6 repelling beads joined by 7 springs

Classical beads a to f move in three dimensions. Each of the springs ab, bc, bf, cd, cf, de, df has the energy r²/2, and each of the 15 pairs of beads adds 1/r², r being their distance. Springs can cross. Enclose the lowest energy E₀.

Bounds are rounded outwards (lower ones down, upper ones up), the best c down, and energies in other dimensions up. Gaps come from the printed bounds.

For any w > 0, 1/r² ≥ m(w) − wr²/2 with m = √(2w), and equality at w = 2/r⁴. Giving each pair a weight w leaves Σ m(w) plus a quadratic form in the positions, with the matrix Ω = L − L(w), where L is the springs' graph Laplacian and L(w) that of the weights. So Ω ⪰ 0 proves E₀ ≥ Σ m(w).

Equal weights. The degrees are 1, 3, 3, 3, 1, 3, and det(λ − L) = λ(λ − 4)(λ² − 4λ + 2)(λ² − 6λ + 6). Its lowest nonzero root, 0.5858, must cover the eigenvalue 6w of L(w), so w = 0.09763 (rounded down) and E₀ ≥ 6.62.

Paths. There are 7, 5, 2, 1 pairs at graph distances D = 1, 2, 3, 4. Try w = c/D⁴. By Cauchy–Schwarz a pair's r² is at most D times the sum of r² along a shortest path, so it loads each spring there by c/D³, shared equally among such paths. The loads, divided by c, are
ab de: 1 + 2/8 + 1/27 + 1/64 = 1.3027
bc bf cd df: 1 + (3/2)/8 + 1/27 + (1/2)/64 = 1.2323
cf: 1
Loads up to 1 keep Ω ⪰ 0, so c ≈ 0.768. The unrounded c gives m ≈ 1.2391, 0.3098, 0.1377, 0.0774 and E₀ ≥ 10.57. Testing Ω directly allows c = 0.7931, for 10.74.

Free weights. E is convex in the Gram matrix of the beads, so its minimum in 5 dimensions is easy to find, and its unrounded distances give the best w, here rounded down.
pairs | D | r | w | m
ab de | 1 | 1.277 | 0.751 | 1.22556
bc bf cd df | 1 | 1.271 | 0.765 | 1.23693
cf | 1 | 1.141 | 1.18 | 1.53623
ac af ce ef | 2 | 2.480 | 0.0528 | 0.32496
bd | 2 | 2.273 | 0.0749 | 0.38704
ad be | 3 | 3.550 | 0.0125 | 0.15811
ae | 4 | 4.827 | 0.00368 | 0.08579
Ω has the diagonal 0.127, 0.632, 0.184, 0.632, 0.127, 0.184, and exact elimination finds only the positive pivots 0.127, 0.144, 0.04, 0.03, 0.001. So E₀ ≥ 11.0239. Weights of 14 digits (<0.01 s) give 11.029527, and with the best of 150 descents in 3D,
11.029527 ≤ E₀ ≤ 11.029528.

Relative to the upper bound, the gap is 40% with equal weights, 4.2% with paths, 2.6% with the best c and under 0.0001% with free weights. The relaxed optimum spans 2 dimensions (numerically), with Σx² = 14.2, 0.651 along its principal axes. In a ground state the form ½ Σ Ω_ij x_i·x_j of the 14-digit weights can't exceed their gap, 1×10⁻⁶. Past its lowest 3, the eigenvalues of that Ω exceed 0.098, so the squared distances from a plane sum to at most 3×10⁻⁵. In 1D the best found is 12.469.